The monomer–dimer gas on a three-dimensional net with coordination 2, 3 and 7

The infinite net has sites A to E in each cell (r₁,r₂,r₃). The bonds are A–B, A–C, A–C(0,0,−1), A–D, A–D(0,0,−1), A–E, A–E(0,0,−1), B–C(1,0,0), B–D(0,−1,0) and their translates, where a bare letter means cell 0. Dimers cover bonds, no two sharing a site, with activity z = 1. Bound the pressure p = lim (ln Z)/N per site.

Bounds are rounded outwards (lower ones down, upper ones up). Gaps and percentages come from the printed numbers.

By Heilmann–Lieb the matching polynomial's roots are real, with squares x ≤ 4(7 − 1) = 24. So p is the mean of g(x) = ½ ln(1 + x), whose derivatives alternate in sign. By Godsil, ⟨xᵏ⟩ counts closed walks of length 2k on the tree of self-avoiding paths.

From A, the paths of 1, 2, … steps number 7, 12, 48, 106, 300, and the closed walks of 2, 4, … steps 7, 7² + 5×2 + 2×1 = 61, 7³ + 2×7×12 + 5×2² + 2×1² + 48 = 581, then 5845 and 61005.
From B, the paths of 1, 2, … steps number 3, 10, 34, 84, 234, and the closed walks of 2, 4, … steps 3, 3² + 6 + 2×2 = 19, 3³ + 2×3×10 + 6² + 2×2² + 34 = 165, then 1613 and 16685.
From C or D, the paths of 1, 2, … steps number 3, 14, 28, 98, 240, and the closed walks of 2, 4, … steps 3, 3² + 2×6 + 2 = 23, 3³ + 2×3×14 + 2×6² + 2² + 28 = 215, then 2165 and 22681.
From E, the paths of 1, 2, … steps number 2, 12, 22, 80, 194, and the closed walks of 2, 4, … steps 2, 2² + 2×6 = 16, 2³ + 2×2×12 + 2×6² + 22 = 150, then 1498 and 15546.
With three rings of 4 bonds per cell, the mean first departs from that on the tree of all non-reversing paths at k = 4: 2662 − 8×3/5 = 13286/5.

For k = 0, 1, …, the moments mₖ = ⟨xᵏ⟩ begin 1, 18/5, 142/5, 1326/5, 13286/5, 138598/5, 297026, 16222434/5. The means of (24 − x)xᵏ begin 102/5, 58, 2082/5, 18538/5, 180266/5, 1841222/5.

A Gauss, Radau or Lobatto rule replaces the spectrum by a few weighted nodes with the same moments up to order K, fixing none, one or both ends of x's range as nodes. The others are the roots of a polynomial that is orthogonal under the weight which vanishes at those ends. The rule integrates a Hermite interpolant of g, whose remainder has one sign, so rules with a node at 0 give lower bounds and the others upper bounds.
K = 1: Lobatto gives (17/20) g(0) + (3/20) g(24), so p ≥ 0.241.
   Gauss gives g(18/5), so p ≤ 0.764.
K = 2: Radau gives (193/355) g(0) + (162/355) g(71/9), so p ≥ 0.498.
   Radau gives 0.9642 g(145/51) + (193/5395) g(24) ≈ 0.649 + 0.058, so p ≤ 0.707.
K = 3: Lobatto gives 0.5134 g(0) + 0.4803 g(1041/145) + 0.006328 g(24) ≈ 0 + 0.5047 + 0.0102, so p ≥ 0.514.
   Gauss, from the roots of 193x² − 2037x + 1852, gives 0.6963 g(1.005) + 0.3037 g(9.550) ≈ 0.242 + 0.358, so p ≤ 0.600.
K = 4: Radau, from the roots of 463x² − 6357x + 16042, gives 0.3931 g(0) + 0.3836 g(3.332) + 0.2233 g(10.40) ≈ 0 + 0.2812 + 0.2717, so p ≥ 0.552.
   Radau, from the roots of 16033x² − 160887x + 130162, gives 0.6737 g(0.8875) + 0.3252 g(9.147) + 0.001146 g(24) ≈ 0.214 + 0.377 + 0.002, so p ≤ 0.593.
K = 5: Lobatto, from the roots of 65081x² − 855064x + 1978523, gives 0.3763 g(0) + 0.3819 g(2.998) + 0.2416 g(10.14) + 0.0002163 g(24) ≈ 0 + 0.265 + 0.291 + 0.0003, so p ≥ 0.556.
   Gauss, from the roots of 15765x³ − 267698x² + 1087077x − 491732, gives 0.56647 g(0.5159) + 0.26507 g(5.529) + 0.16846 g(10.94) ≈ 0.118 + 0.249 + 0.209, so p ≤ 0.576.

Gaps are relative to the last row's midpoint, p ≈ 0.567, and some odd K are skipped.
K | p ≥ | p ≤ | gap/p
6 | 0.5646 | 0.5739 | 1.6%
7 | 0.5652 | 0.5698 | 0.81%
8 | 0.5666 | 0.5693 | 0.48%
10 | 0.56709 | 0.56769 | 0.11%
12 | 0.56724 | 0.56740 | 0.028%
13 | 0.567252 | 0.567332 | 0.014%
These rules and 13 exact moments took 0.7 s. The Mayer series begins 9/5 − 71/10 + 221/5 − 6643/20 ≈ −293.3, with growing terms. At K = 8, knowing only x ≤ 48 gives p ≤ 0.5695, and having no ceiling p ≤ 0.5698, which multiply the gap by 1.1 and 1.2.

The covered share of the sites is ρ = ⟨zx/(1 + zx)⟩. Its derivatives in x alternate too, and the rules without the top node are Padé approximants. These are the first few.
ρ ≤ 18z/(5 + 18z) ≤ 0.7827
ρ ≥ 162z/(45 + 355z) = 0.4050
ρ ≤ (3474z + 9260z²)/(965 + 10185z + 9260z²) ≤ 0.6240
ρ ≥ (8334z + 48680z²)/(2315 + 31785z + 80210z²) ≥ 0.4987
ρ ≤ (283770z + 2579934z² + 2458660z³)/(78825 + 1338490z + 5435385z² + 2458660z³) ≤ 0.5716
K = 13 gives 0.54146 ≤ ρ ≤ 0.54208. The Bethe approximation, which ignores rings, gives p ≈ 0.56706, and that lies 0.034% of p below the lower bound.